Temple and Schur bounds for Fe₄ as a sulfide-bridged cubane

Sites 1, 2, 3 are Fe²⁺ (s = 2); site 4 is Fe³⁺ (s = 5/2). H = Σ J Sᵢ·Sⱼ over 6 bonds (model values, cm⁻¹):
J = 250 on 1–4
J = 200 on 2–4
J = 150 on 3–4
J = 60 on 2–3
J = 50 on 1–2, 1–3
Bound E(S), the lowest energy of total spin S, and find the ground state's spin.

Bounds are rounded outwards (lower ones down, upper ones up), and the squared elements w and the terms of Schur's sum are rounded up. Errors and differences come from the printed numbers.

With S(…) summing spins, H is H₀ = 60 S₂·S₃ + 50 S₁·S(2,3) + 200 S(1,2,3)·S₄ plus V = 50 S₁·S₄ − 50 S₃·S₄. If S(2,3) and S(1,2,3) have spins a and b, H₀ has Kambe's levels ε = 5 a(a+1) − 75 b(b+1) + 100 S(S+1) − 1385. Piece by piece,
  50 S₁·S₄ ≥ −50×2×(5/2 + 1) = −350
  −50 S₃·S₄ ≥ −50×2×(5/2) = −250
So V ≥ −350 − 250 = −600.

By Weyl, a sector's nth level is at least its nth ε − 600; ρ is this bound for n = 2. Its first Kambe state has ⟨H⟩ = η ≥ E, where each bond of V adds J × projection factors × the dot product of the groups it joins. V's squared elements w to other states follow from 6j symbols, and only nonzero ones are listed. Temple gives E ≥ η − Σw/(ρ − η) if η < ρ. The Schur complement gives E ≥ L if L < ρ and Σ w/(ε − 600 − L) ≤ η − L.

S = 7/2, 18 multiplets: (a, b) = (4, 6) at ε = −2860, (3, 5) at −2000, (4, 5) at −1960, (2, 4) at −1280, …
  η = −2860 + 50×(1/3)×(−35/2) − 50×(1/3)×(−35/2) = −2860, and ρ = −2600.
  To (3, 5) at −2000: w = 50²×455/264 < 4309
  To (4, 5) at −1960: w = (2×50 + 50)²×455/792 < 12927
  Temple: E ≥ −2860 − 17236/260 ≥ −2926.3.
  Schur: L = −2910.8 works, as 4309/310.8 + 12927/350.8 ≤ 13.87 + 36.86 = 50.73 ≤ 50.8.

S = 5/2, 18 multiplets: (a, b) = (3, 5) at ε = −2700, (4, 5) at −2660, (2, 4) at −1980, (3, 4) at −1950, …
  η = −2700 + 50×(2/5)×(−15) − 50×(3/10)×(−15) = −2775, and ρ = −3260.
  To (4, 5) at −2660: w = 50²×3/4 = 1875
  To (2, 4) at −1980: w = 50²×55/21 < 6548
  To (3, 4) at −1950: w = (2×50 + 50)²×11/24 < 10313
  To (4, 4) at −1910: w = 50²×1/168 < 14.89
  Temple fails, as η ≥ ρ.
  Schur: L = −3264.1 works, as 1875/4.1 + 6548/684.1 + 10313/714.1 + 14.89/754.1 ≤ 457.32 + 9.58 + 14.45 + 0.02 = 481.37 ≤ 489.1.

S = 3/2, 15 multiplets: (a, b) = (2, 4) at ε = −2480, (3, 4) at −2450, (4, 4) at −2410, (1, 3) at −1900, …
  η = −2480 + 50×(1/2)×(−25/2) − 50×(1/4)×(−25/2) = −2636.25, and ρ = −3050.
  To (3, 4) at −2450: w = 50²×125/56 < 5581
  To (1, 3) at −1900: w = 50²×81/32 < 6329
  To (2, 3) at −1880: w = (2×50 + 50)²×135/448 < 6781
  To (3, 3) at −1850: w = 50²×9/392 < 57.4
  Temple fails, as η ≥ ρ.
  Schur: L = −3063.8 works, as 5581/13.8 + 6329/563.8 + 6781/583.8 + 57.4/613.8 ≤ 404.43 + 11.23 + 11.62 + 0.1 = 427.38 ≤ 427.55.

S = 1/2, 9 multiplets: (a, b) = (1, 3) at ε = −2200, (2, 3) at −2180, (3, 3) at −2150, (4, 3) at −2110, …
  η = −2200 + 50×(2/3)×(−10) − 50×(1/6)×(−10) = −2450, and ρ = −2780.
  To (2, 3) at −2180: w = 50²×35/6 < 14584
  To (0, 2) at −1760: w = 50²×7/6 < 2917
  To (1, 2) at −1750: w = (2×50 + 50)²×7/72 = 2187.5
  To (2, 2) at −1730: w = 50²×7/120 < 145.9
  Temple fails, as η ≥ ρ.
  Schur: L = −2820.6 works, as 14584/40.6 + 2917/460.6 + 2187.5/470.6 + 145.9/490.6 ≤ 359.22 + 6.34 + 4.65 + 0.3 = 370.51 ≤ 370.6. Weyl's −2800 is better.

Diagonalization certifies −2879.8744 ≤ E(7/2) ≤ −2879.8743. Errors from that upper end, relative to η − E ≈ −2860 + 2879.8743 = 19.8743, with Schur and Ritz keeping the lowest Kambe states exactly:
  Weyl: ≥ −3460 (2919%)
  Temple: ≥ −2926.3 (234%)
  1 state: ≥ −2910.8 (156%), ≤ −2860 (100%)
  2 states: ≥ −2904.8 (125%), ≤ −2865.3 (73%)
  3 states: ≥ −2880.29 (2.1%), ≤ −2879.12 (3.8%)
  5 states: ≥ −2880.10 (1.1%), ≤ −2879.51 (1.8%)
  9 states: ≥ −2879.8766 (0.012%), ≤ −2879.8682 (0.031%)
With the true second level, about −2110.8, in place of ρ, Temple's formula would give −2860 − 17236/749.2 ≈ −2883.0, an error of 16%.

For other spins Weyl gives E(9/2) ≥ −2560 from (4, 6), E(11/2) ≥ −1460 from (4, 6), E(13/2) ≥ −160 from (4, 6), and no less for the rest. That leaves S = 3/2, 5/2 and 7/2 open. With every sector diagonalized, E(7/2) ≤ −2879.8743 and any other spin has E ≥ −2812.71, so 7/2 is lowest, by at least 67.1643 cm⁻¹.